Casimir bounds for spins 5/2 on a polyhedron of 3 triangles, 6 quadrilaterals and 3 pentagons

All 14 sites have spin s = 5/2. H = Σ J Sᵢ·Sⱼ over 24 bonds:
J = 1 on the path 1–2–…–14, 1–8, 1–12, 2–13, 3–7, 4–13, 5–11, 6–10, 9–12, 11–13, 11–14, 12–14
Bound E₀, the lowest of its 7.8×10¹⁰ energies, by splitting H into solvable pieces.

Bounds, including those in the coupled state's steps, are rounded outwards (lower ones down, upper ones up). Gaps, the slack and its shares come from the printed numbers.

If H is a sum of pieces, E₀ is at least the sum of their lowest eigenvalues. S(A) sums the spins on the sites A, so S(A)² = Σ s(s+1) + 2Σ Sᵢ·Sⱼ. Two such spins of sizes a and b, coupled to c (written a ⊗ b → c), have S(A)·S(B) = [c(c+1) − a(a+1) − b(b+1)]/2. Images are under the 6 symmetries generated by (1 2)(3 8)(4 9)(5 10)(12 13) and (1 4 10)(2 5 9)(3 6 8)(11 12 13).

Minimizing each bond, E₀ ≥ −24×(5/2)×(5/2 + 1) = −210. That would need S₁₁·S(5,10,12,13,14) = −5×8.75 = −43.75, below its minimum −33.75.

A star is a site with some of its neighbours. A linear program shares the couplings among stars:
  0.5 S₁₁·S(5,10,12,13,14) ≥ −0.5×(5/2)×(25/2 + 1) = −16.875; likewise S₁₂·S(1,9,11,13,14) and S₁₃·S(2,4,11,12,14)
  0.5 S₁·S(2,8,12) ≥ −0.5×(5/2)×(15/2 + 1) = −10.625 [6 images]
  0.5 S₃·S(2,4,7) ≥ −0.5×(5/2)×(15/2 + 1) = −10.625; likewise S₆·S(5,7,10) and S₈·S(1,7,9)
  0.5 S₇·S(3,6,8) ≥ −0.5×(5/2)×(15/2 + 1) = −10.625
  0.5 S₁₄·S(11,12,13) ≥ −0.5×(5/2)×(15/2 + 1) = −10.625
Pairs in several pieces get their full J: 2×0.5 = 1 on 1–2, 1–8, 1–12, 3–7, 11–12, 11–14 (and pairs equivalent by symmetry). So E₀ ≥ −3×16.875 − 6×10.625 − 3×10.625 − 10.625 − 10.625 = −167.5. No weights do better: ⟨Sᵢ·Sⱼ⟩ = −95/12 on 1–2, 4–5, 9–10; −85/12 on 1–8, 2–3, 3–4, 3–7, 5–6, 6–7, 6–10, 7–8, 8–9, 11–12, 11–13, 11–14, 12–13, 12–14, 13–14; −6.25 on 1–12, 2–13, 4–13, 5–11, 9–12, 10–11 obeys all such inequalities at this energy. But it makes S(11,12,13,14)² = 35 + 2×(−6×85/12) = −50, below its minimum 0.

Adding triangles and tetrahedra:
  0.5 S₁·S(2,8,12) ≥ −0.5×(5/2)×(15/2 + 1) = −10.625 [6 images]
  0.5 S₃·S(2,4,7) ≥ −0.5×(5/2)×(15/2 + 1) = −10.625; likewise S₆·S(5,7,10) and S₈·S(1,7,9)
  0.5 S₇·S(3,6,8) ≥ −0.5×(5/2)×(15/2 + 1) = −10.625
  0.5 S(11,12,13,14)² ≥ 0
  0.5 S₁₁·S(5,10) ≥ −0.5×(5/2)×(5 + 1) = −7.5; likewise S₁₂·S(1,9) and S₁₃·S(2,4)
Pairs in several pieces get their full J: 2×0.5 = 1 on 1–2, 1–8, 1–12, 3–7 (and pairs equivalent by symmetry). Subtract the squares' s(s+1) terms, 2×8.75 = 17.5. So E₀ ≥ −6×10.625 − 3×10.625 − 10.625 − 3×7.5 − 17.5 = −146.25. Bicliques such as S(1,9)·S(8,12) gain nothing.

S(A)², S(B)² and S(A)·S(B) commute, so mixed pieces are solvable too, bonded or not:
  0.772 S₁·S(2,8,12) + 0.136 S(2,8,12)² is least at 5/2 ⊗ 13/2 → 4: 0.772×(−18.75) + 0.136×48.75 = −7.845 [6 images]
  −0.272 S(1,8)·S(2,3) + 0.114 S(1,8)² + 0.114 S(2,3)² is least at 0 ⊗ 0 → 0: −0.272×0 + 0.114×0 + 0.114×0 = 0 [3 images]
  −0.272 S(1,12)·S(2,13) + 0.114 S(1,12)² + 0.114 S(2,13)² is least at 0 ⊗ 0 → 0: −0.272×0 + 0.114×0 + 0.114×0 = 0 [3 images]
  S₇·S(3,6,8) + 0.136 S(3,6,8)² is least at 5/2 ⊗ 15/2 → 5: (−21.25) + 0.136×63.75 = −12.58
  S₁₄·S(11,12,13) + 0.636 S(11,12,13)² is least at 5/2 ⊗ 5/2 → 0: (−8.75) + 0.636×8.75 = −3.185
  −0.544 S₃·S₁₃ ≥ −0.544×(5/2)×(5/2) = −3.4; likewise S₆·S₁₁ and S₈·S₁₂
Pairs in several pieces get their full J: 2×0.772 − 2×0.272 = 1 on 1–2; 0.272 − 0.272 = 0 on 1–3, 1–13, 3–6; 0.772 + 0.228 = 1 on 1–8, 1–12; 2×0.272 − 0.544 = 0 on 3–13; 1.272 − 0.272 = 1 on 11–12 (and pairs equivalent by symmetry). Subtract the squares' s(s+1) terms, 7.5×8.75 = 65.625. So E₀ ≥ −6×7.845 − 12.58 − 3.185 − 3×3.4 − 65.625 = −138.66.

Any state's mean energy bounds E₀ from above. A collinear state with 2, 4, 6, 8, 11, 12 down frustrates 3–7, 9–10, 11–12, 13–14 and gives −20×6.25 + 4×6.25 = −100. In a coupled state Sᵢ acts as gᵢS(A) (projection theorem), with g = 1 at first. Joining A to B adds the energy K times the product S(A)·S(B), where K = Σ J gᵢgⱼ over the bonds between them:
  Align S(1,6) to 5: g = 1/2.
  Align S(2,4,14) to 15/2: g = 1/3.
  Align S(5,10,12) to 15/2: g = 1/3.
  S(5,10,12) with S₁₁, 15/2 ⊗ 5/2 → 5: product (30 − 63.75 − 8.75)/2 = −21.25, K = 3×1×(1/3) = 1, energy −21.25; g scales by (63.75 − 21.25)/30 = 17/12 and −5/12.
  S(5,10,11,12) with S₈, 5 ⊗ 5/2 → 15/2: product (63.75 − 30 − 8.75)/2 = 12.5, K = 0, energy 0; g scales by (30 + 12.5)/63.75 = 2/3 and 1/3.
  S(5,8,10,11,12) with S₉, 15/2 ⊗ 5/2 → 5: product (30 − 63.75 − 8.75)/2 = −21.25, K = 1×(1/3) + 2×1×(17/54) = 26/27, energy −1105/54; g scales by (63.75 − 21.25)/30 = 17/12 and −5/12.
  S(2,4,14) with S₁₃, 15/2 ⊗ 5/2 → 5: product (30 − 63.75 − 8.75)/2 = −21.25, K = 3×1×(1/3) = 1, energy −21.25; g scales by (63.75 − 21.25)/30 = 17/12 and −5/12.
  S(2,4,13,14) with S₇, 5 ⊗ 5/2 → 15/2: product (63.75 − 30 − 8.75)/2 = 12.5, K = 0, energy 0; g scales by (30 + 12.5)/63.75 = 2/3 and 1/3.
  S(1,6) with S(5,8…12), 5 ⊗ 5 → 2: product (6 − 30 − 30)/2 = −27, K = 1×(17/36)×(1/2) + 3×1×(289/648)×(1/2) = 391/432, energy −24.4375; g scales by 1/2 and 1/2.
  S(2,4,7,13,14) with S₃, 15/2 ⊗ 5/2 → 5: product (30 − 63.75 − 8.75)/2 = −21.25, K = 2×1×(17/54) + 1×(1/3) = 26/27, energy −1105/54; g scales by (63.75 − 21.25)/30 = 17/12 and −5/12.
  S(1,5,6,8…12) with S(2,3,4,7,13,14), 2 ⊗ 5 → 3: product (12 − 6 − 30)/2 = −12, K > 0.4418, energy < −5.30.
So E₀ ≤ −2×21.25 − 2×1105/54 − 24.4375 − 5.30 < −113.16, with S = 3.

method | certified E₀ | relative gap to −120.91
24 bonds | ≥ −210.00 | 74%
+ 122 stars | ≥ −167.50 | 39%
+ 5 triangles and tetrahedra | ≥ −146.25 | 21%
+ 9 bicliques | ≥ −146.25 | 21%
17 pieces as above | ≥ −138.66 | 15%
best mixed pieces found on pairs, ≤ 6 connected sites, stars or bicliques (0.2 s) | ≥ −135.01 | 12%
SDP, ⟨O†O⟩ ≥ 0 for O linear in the spins (21 moments, <0.1 s) | ≥ −150.87 | 25%
SDP, O quadratic (772 moments, 0.7 s) | ≥ −124.78 | 3.2%
collinear | ≤ −100.00 | 17%
coupled | ≤ −113.16 | 6.4%
matrix-product state (80 multiplets kept, S = 2, 12 s) | ≤ −120.91 | 0

Uncertified ⟨Sᵢ·Sⱼ⟩, averaged over images, in the matrix-product state (coupled state in brackets): −5.31 (−3.07) on 1–2, −6.14 (−6.48) on 1–8, −6.62 (−6.84) on 1–12, −4.66 (−3.28) on 3–7, −2.55 (−2.32) on 11–12, −2.26 (−2.41) on 11–14. The last split's slack, −120.91 + 138.66 = 17.75, divides among its pieces by how far their means in that state (from unrounded correlations) exceed their minima:
piece | mean | minimum | share with images
−0.272 S(1,8)·S(2,3) + 0.114 S(1,8)² + 0.114 S(2,3)² | 1.28 | 0 | 22%
−0.272 S(1,12)·S(2,13) + 0.114 S(1,12)² + 0.114 S(2,13)² | 1.22 | 0 | 21%
S₁₄·S(11,12,13) + 0.636 S(11,12,13)² | 0.2 | −3.185 | 19%
0.772 S₁·S(2,8,12) + 0.136 S(2,8,12)² | −7.36 | −7.845 | 16%
S₇·S(3,6,8) + 0.136 S(3,6,8)² | −10.0 | −12.58 | 15%
−0.544 S₃·S₁₃ | −2.95 | −3.4 | 8%
Rounding makes the shares total 101%.